Temple's inequality by Wick ordering in two dimensions

(a) A particle in two dimensions has H = −∇² + V with V = 2x⁴ + y⁴/5 + x²y/2 + x² + y² (ħ²/2m = 1). E₀ is its lowest energy. Enclose E₀ from the mean and variance of H in a Gaussian.
(b) As in (a), with V = 2x⁴ + y⁴/5 + x²y/2 + x² + 4y².

Bounds are rounded outwards (lower ones down, upper ones up), and energy variances are rounded up. Gaps and percentages come from the rounded numbers as printed.

(a) The ground state is unchanged by every reversal of coordinates that keeps V; let E₁ be the next such level. With V₀ = 25x²/16 + 25y²/16,
  V − V₀ = 2(x² − y²/16 − 13/64)² + (123/640)(y² − 785/492)² + (1/4)(xy + x)² − 4501/7872
V₀'s first such excited state is the one that grows as y times its Gaussian, at 5/4 + 5/4 + 5/2 = 5, so E₁ ≥ 5 − 4501/7872 > 22/5 = ρ. If E₁ ≥ ρ, then (H − E₀)(H − ρ) ≥ 0, so a state of mean energy η < ρ and variance σ² gives Temple's bounds η − σ²/(ρ − η) ≤ E₀ ≤ η.

If a Gaussian φ² gives x the variance α, the Wick powers :x²: = x² − α, :x³: = x³ − 3αx and :x⁴: = x⁴ − 6αx² + 3α² are orthogonal, with ⟨(:xⁿ:)²⟩ = n!αⁿ. Mixed powers are their products. In them, the constant term of Hφ/φ is η and the rest gives σ².

Take φ = e^(−x² − y²/2), with variances (1/4, 1/2). Then
  Hφ/φ = 2x⁴ + y⁴/5 + x²y/2 − 3x² + 3
    = 2:x⁴: + (1/5):y⁴: + (1/2):x²y: + (3/5):y²: + (1/8):y: + 111/40
  σ² = 2²(3/32) + (1/5)²(3/2) + (1/2)²(1/16) + (3/5)²(1/2) + (1/8)²(1/2) ≤ 0.639
with 59% of that from :x⁴:. So η = 111/40 and E₀ ≥ 111/40 − 0.639/(22/5 − 111/40) = 30963/13000 > 2.381.

Take φ = e^(−x² − 2y²/3), with variances (1/4, 3/8). Then
  Hφ/φ = 2x⁴ + y⁴/5 + x²y/2 − 3x² − 7y²/9 + 10/3
    = 2:x⁴: + (1/5):y⁴: + (1/2):x²y: − (59/180):y²: + (1/8):y: + 2641/960
  σ² = 2²(3/32) + (1/5)²(243/512) + (1/2)²(3/64) + (59/180)²(9/32) + (1/8)²(3/8) ≤ 0.442
with 85% of that from :x⁴:. So η = 2641/960 and E₀ ≥ 2641/960 − 0.442/(22/5 − 2641/960) > 2.482.

So 2.482 ≤ E₀ ≤ 2.752, a gap of 9.9% of the zero-point energy. Numerically (uncertified) E₀ ≈ 2.7219. On the same scale the lower bounds 2.381 and 2.482 miss it by 13% and 8.8%, and the upper bounds 2.775 and 2.752 by 2.0% and 1.1%.

(b) With V₀ = x² + 4y²,
  V − V₀ = 2(x² − y²/8 − 1/8)² + (27/160)(y² − 5/27)² + (1/2)(xy + x/2)² + 3x²/8 − 1/27
V₀'s first such excited state is the one that grows as x² times its Gaussian, at 1 + 2 + 2 + 2 = 7, so E₁ ≥ 7 − 1/27 > 69/10 = ρ.

Take φ = e^(−x² − y²), with variances (1/4, 1/4). Then
  Hφ/φ = 2x⁴ + y⁴/5 + x²y/2 − 3x² + 4
    = 2:x⁴: + (1/5):y⁴: + (1/2):x²y: + (3/10):y²: + (1/8):y: + 293/80
  σ² = 2²(3/32) + (1/5)²(3/32) + (1/2)²(1/32) + (3/10)²(1/8) + (1/8)²(1/4) ≤ 0.402
with 93% of that from :x⁴:. So η = 293/80 and E₀ ≥ 293/80 − 0.402/(69/10 − 293/80) > 3.538.

So 3.538 ≤ E₀ ≤ 3.663, a gap of 3.4% of the zero-point energy. Numerically (uncertified) E₀ ≈ 3.6420. On the same scale the lower bound misses it by 2.9%, and the upper by 0.58%.